A ring of 18 squares around 1/3 of a flux quantum

· A B · ·
C D E F G
H I ○ ○ J
K L M N O
P Q R · ·

A flux f = 1/3 threads the hole ○, and the lettered unit squares are field-free, with Neumann walls. Bound the lowest eigenvalue λ₁ of the continuum magnetic Laplacian.

Bounds, including those on the difference between two levels, are rounded outwards (lower ones down, upper ones up). Gaps and that difference come from the printed bounds.

For an upper bound, let ψ have constant modulus, and let its phase change only across the strips from the hole to the outside: F, J and N of length 1; BE, HI and MR of length 2. They add like resistors, to Σ1/length = 9/2, so λ₁ ≤ (2π/3)²/(18×9/2) ≤ 0.0542.

From below, split ψ into its means on the squares and a remainder, which costs at least π². That gives 1/λ₁ ≤ 1/a + 1/π², where a is the lowest level of the squares' graph Laplacian, with the phase 2π/3 on LM and QR. Less 0.0255, that matrix has these Gaussian pivots:

square | neighbours | diagonal | pivot
A | B D | 1.9745 | 1.974
B | A E | 1.9745 | 1.468
C | D H | 1.9745 | 1.974
D | A C E I | 3.9745 | 2.787
E | B D F | 2.9745 | 1.644
F | E G | 1.9745 | 1.366
G | F J | 1.9745 | 1.243
H | C I K | 2.9745 | 2.314
I | D H L | 2.9745 | 1.639
J | G O | 1.9745 | 1.136
K | H L P | 2.9745 | 2.337
L | I K M Q | 3.9745 | 2.559
M | L N R | 2.9745 | 2.584
N | M O | 1.9745 | 1.587
O | J N | 1.9745 | 0.462
P | K Q | 1.9745 | 1.376
Q | L P R | 2.9745 | 1.297
R | M Q | 1.9745 | 0.00062

All 18 are positive, so a > 0.0255 and λ₁ ≥ 0.0254. On Crouzeix–Raviart triangles of diameter h:

h | edges | Liu's bound | linear Ritz | gap/Ritz | time
1 | 121 | 0.0281 | 0.0358 | 22% | 20 ms
1/2 | 458 | 0.0300 | 0.0331 | 9.4% | 40 ms
1/4 | 1780 | 0.0308 | 0.0321 | 4.0% | 90 ms
1/8 | 7016 | 0.03116 | 0.03165 | 1.5% | 0.5 s

Given Liu's bound on a higher level, Lehmann–Goerisch with quartic elements encloses two.

f | graph bound | given | λ₁ | λ₂ | strips' bound
1/10 | 0.00248 | λ₃ ≥ 0.374 | 0.003054 to 0.003055 | 0.2646 to 0.2648 | π²/2025 ≤ 0.00488
1/5 | 0.00979 | λ₃ ≥ 0.425 | 0.01200 to 0.01201 | 0.2187 to 0.2188 | 4π²/2025 ≤ 0.0195
3/10 | 0.0210 | λ₃ ≥ 0.474 | 0.02598 to 0.02600 | 0.1769 to 0.1770 | π²/225 ≤ 0.0439
1/3 | 0.0254 | λ₃ ≥ 0.488 | 0.03139 to 0.03141 | 0.1645 to 0.1647 | 4π²/729 ≤ 0.0542
2/5 | 0.0339 | λ₃ ≥ 0.511 | 0.04217 to 0.04218 | 0.1436 to 0.1437 | 16π²/2025 ≤ 0.0780
9/20 | 0.0390 | λ₃ ≥ 0.523 | 0.04856 to 0.04857 | 0.1330 to 0.1331 | π²/100 ≤ 0.0987
1/2 | 0.0410 | λ₃ ≥ 0.526 | 0.05111 to 0.05112 | 0.1290 to 0.1291 | π²/81 ≤ 0.122

At f = 1/2 they avoid crossing by 0.0778 to 0.0780, and the lower quartic state has these probabilities, in percent and uncertified:

  · 6.8 5.8   ·   ·
8.0 7.1 5.0 2.2 0.5
8.3 7.6   ○   ○ 0.1
8.5 7.7 5.7 2.7 0.8
8.6 7.9 6.7   ·   ·